A moment bootstrap for the extended Hubbard model of polyacene

An infinite chain of C4H2 units is modelled by one π orbital on each of the sites A, B, C, D (carbon). Each cell's bonds, with the far end's cell offset in brackets, are of two types:
  α: A–B, C–D, B–A(1), D–C(1), with t = 2.4
  β: A–C, with t = 2.2
Coordination numbers are 3 for A and C, and 2 for B and D.

  H = Σ_bonds [−t T_ij + V q_i q_j] + Σ_sites (U/2) q_i²,

with T_ij = Σ_σ (c†_iσ c_jσ + h.c.) and q_i = n_i − 1. Here V = 1 and U = 5. Energies are in eV. There is n = 1 electron per site, and e is the ground-state energy per site. Which families of operators raise the lower bound on e most?

Bounds on e are rounded outwards (lower ones down, upper ones up). Gaps and percentages come from the rounded bounds.

For any operators O_a, the matrix ⟨O_a† O_b⟩ is positive semidefinite. The expectation values (moments) of a ground state averaged over the symmetries of H, particle–hole included, obey this. So the least energy of all symmetric moments that do, and that have the given density, is a lower bound, which a sum of squares certifies. Sites are named by position, so B1 is site B of cell 1. The equations of motion
  [c↑(A1), H] = −2.4 [c↑(B0) + c↑(B1)] + 5(n↓(A1) − ½) c↑(A1) − 2.2 c↑(C1) + [q(B0) + q(B1) + q(C1)] c↑(A1),
  [c↑(B0), H] = −2.4 [c↑(A0) + c↑(A1)] + 5(n↓(B0) − ½) c↑(B0) + [q(A0) + q(A1)] c↑(B0)
suggest which O to try.

Positive density matrices on single bonds, kept throughout, give e ≥ −5.3081. At that optimum the amplitudes g = ⟨c†_i↑ c_j↑⟩ around site A have Σg² = 3 × 0.4972² ≈ 0.742, above Pauli's limit ⟨n↑⟩(1 − ⟨n↑⟩) = 0.500 × 0.500 ≈ 0.250. Operators are taken from windows: those of radius 0 to 6, counted in bonds, around the site B0 hold 1, 3, 7, 12, 16, 20 and 24 sites. Taking as O every c_i and c†_i in the largest window gives −3.2040. That optimum has Σg² = 2 × 0.2966² + 0.2174² ≈ 0.223. The site is empty, spin up, spin down or doubly occupied with probabilities 0.049, 0.451, 0.451 and 0.049, for which Cauchy–Schwarz allows 0.451(√0.049 + √0.049)² ≈ 0.088, so no state has these moments. Adding b_iσ = (2n_i,−σ − 1)c_iσ gives −2.7826. With windows of radius 0, 1, 2, 3, 5 and 6 this bound is −5.3081, −3.9124, −2.8644, −2.8178, −2.7858 and −2.7826.

Upper bounds come from trial states. Uncorrelated sites, filled at random so as to minimize just the on-site terms, have energy 0. A Hartree–Fock state (local spins up to 0.17, hardly any net spin) gives e ≤ −2.2977. Matrix-product states of bond dimension 16, 40 and 100 give e ≤ −2.3048, −2.3810 and −2.3981. A gap is the distance from a lower bound to −2.3981, relative to the energy 2.3981 gained over the uncorrelated sites.

Each round now tries every remaining family and keeps the best. One-site operators fill the window of radius 4, and the others that of radius 3, which has 12 bonds. Here a pair i, j is a bond; a triple i, j, k is any three connected sites; l is two bonds from i; ñ_i = n_i − 1; S is the spin. Adjoints and all spin components are included. The 4-site ρ is the density matrix of the sites A0 B0 C0 D0. A ground state also has ⟨[H, O]⟩ = 0, which is tried for number-conserving O of low degree whose equation needs no new moments. Trials above a size limit were skipped. Each entry is the rise of the rounded lower bound, in percent of the distance 0.3845 from −2.7826 to the upper bound, and 0 stands for anything under 0.05.
family | new moments at first | round 1 | round 2 | round 3 | round 4 | round 5 | round 6
{n_i, n_i², S_i, c†_i c_j} | 164 | 45.1 | 0 | 0.7 | 0.5 | 0.4 | kept
{c_i c_i, c_i c_j} | 59 | 0 | 0 | 0 | 0 | 0 | 0
ñ_i c_j | 110 | 66.8 | kept | kept | kept | kept | kept
S_i c_j | 138 | 33.5 | 9.3 | kept | kept | kept | kept
c†_i c_j c_j | 109 | 2.6 | 2.9 | 2.6 | 2.5 | kept | kept
{c†_i b_j, b†_i b_j} | 302 | 0 | 0 | 0 | 0 | 0 | not tried
c†_i c_j c_k | 852 | 9.3 | 6.3 | not tried | not tried | not tried | not tried
c_i c_l | 90 | 0 | 0 | 0 | 0 | 0 | 0
S_i c_l | 268 | 2.3 | 6.4 | 3.7 | kept | kept | kept
4-site ρ | 264 | 8.9 | 0 | 0.3 | 0.4 | 0.3 | 0.1
⟨[H, O]⟩ = 0 | 0 | no equations | 0 | 0.2 | 0 | 0 | 0.2
Once ñ_i c_j is in, the gain from S_i c_l grows from 2.3% to 6.4%. Once S_i c_j is in, the gain from {n_i, n_i², S_i, c†_i c_j} grows from 0% to 0.7%. Most of what {n_i, n_i², S_i, c†_i c_j} offered in round 1 is also supplied by ñ_i c_j. Most of what S_i c_j offered in round 1 is also supplied by ñ_i c_j.

In the ladder each row adds to those above it. The last columns are some uncertified means at one optimum. Sums and limits use their unrounded values.
added | moments | largest matrix | seconds for this solve alone | lower bound | gap | q_i² on A and C | q_i² on B and D | T_ij on α | q_i q_j on α | T_ij on β | Σg² | its Cauchy–Schwarz limit
bonds only | 14 | 4 | <0.1 | −5.3081 | 121% | 0.447 | 0.447 | 1.989 | −0.447 | 1.989 | 0.742 | 0.247
c_i | 30 | 24 | <0.1 | −3.2040 | 34% | 0.097 | 0.097 | 1.186 | −0.097 | 0.870 | 0.223 | 0.088
b_i | 69 | 48 | 0.1 | −2.7826 | 16% | 0.394 | 0.345 | 1.177 | −0.345 | 0.796 | 0.213 | 0.239
ñ_i c_j | 179 | 72 | 0.2 | −2.5258 | 5.3% | 0.374 | 0.294 | 1.134 | −0.154 | 0.833 | 0.204 | 0.234
S_i c_j | 362 | 96 | 0.5 | −2.4902 | 3.8% | 0.390 | 0.331 | 1.145 | −0.168 | 0.812 | 0.205 | 0.238
S_i c_l | 816 | 132 | 2 | −2.4758 | 3.2% | 0.397 | 0.339 | 1.148 | −0.172 | 0.798 | 0.205 | 0.239
c†_i c_j c_j | 1083 | 156 | 4 | −2.4661 | 2.8% | 0.400 | 0.342 | 1.149 | −0.167 | 0.803 | 0.205 | 0.240
{n_i, n_i², S_i, c†_i c_j} | 1221 | 156 | 5 | −2.4645 | 2.8% | 0.400 | 0.340 | 1.149 | −0.163 | 0.805 | 0.205 | 0.240
⟨[H, O]⟩ = 0 | 1221 | 156 | 5 | −2.4637 | 2.7% | 0.397 | 0.339 | 1.149 | −0.160 | 0.798 | 0.205 | 0.239
A spin with three neighbours has Σ_j S_i·S_j ≥ −1.25. In the row 'ñ_i c_j', site A holds a spin with probability 0.626, which allows −0.783, yet the sum is −0.904. The later rows respect this to 0.01 at that site.

From the bound −2.4637 after round 6, leaving out c_i costs 0.2113; b_i costs 0.0679; ñ_i c_j costs 0.0581; S_i c_j costs 0.0261; S_i c_l costs 0.0126; c†_i c_j c_j costs 0.0079; {n_i, n_i², S_i, c†_i c_j} costs 0.0023; ⟨[H, O]⟩ = 0 costs 0.0008.

The gap 0.0656 of the best bound splits among the terms of H by the difference of their uncertified means:
term | coefficient per site | mean in the bound | in the best trial state | part of the gap
q_i² on A and C | 1.25 | 0.3968 | 0.4110 | 0.018
q_i² on B and D | 1.25 | 0.3385 | 0.3617 | 0.029
T_ij on α bonds | −2.4 | 1.1494 | 1.1388 | 0.025
q_i q_j on α bonds | 1 | −0.1595 | −0.1449 | 0.015
T_ij on β bonds | −0.55 | 0.7982 | 0.8415 | −0.024
q_i q_j on β bonds | 0.25 | −0.1032 | −0.0926 | 0.003

Result: −2.4637 ≤ e ≤ −2.3981 eV, a gap of 2.7%. The best mean-field energy found, −2.2977, is too high by 0.1004 to 0.1660.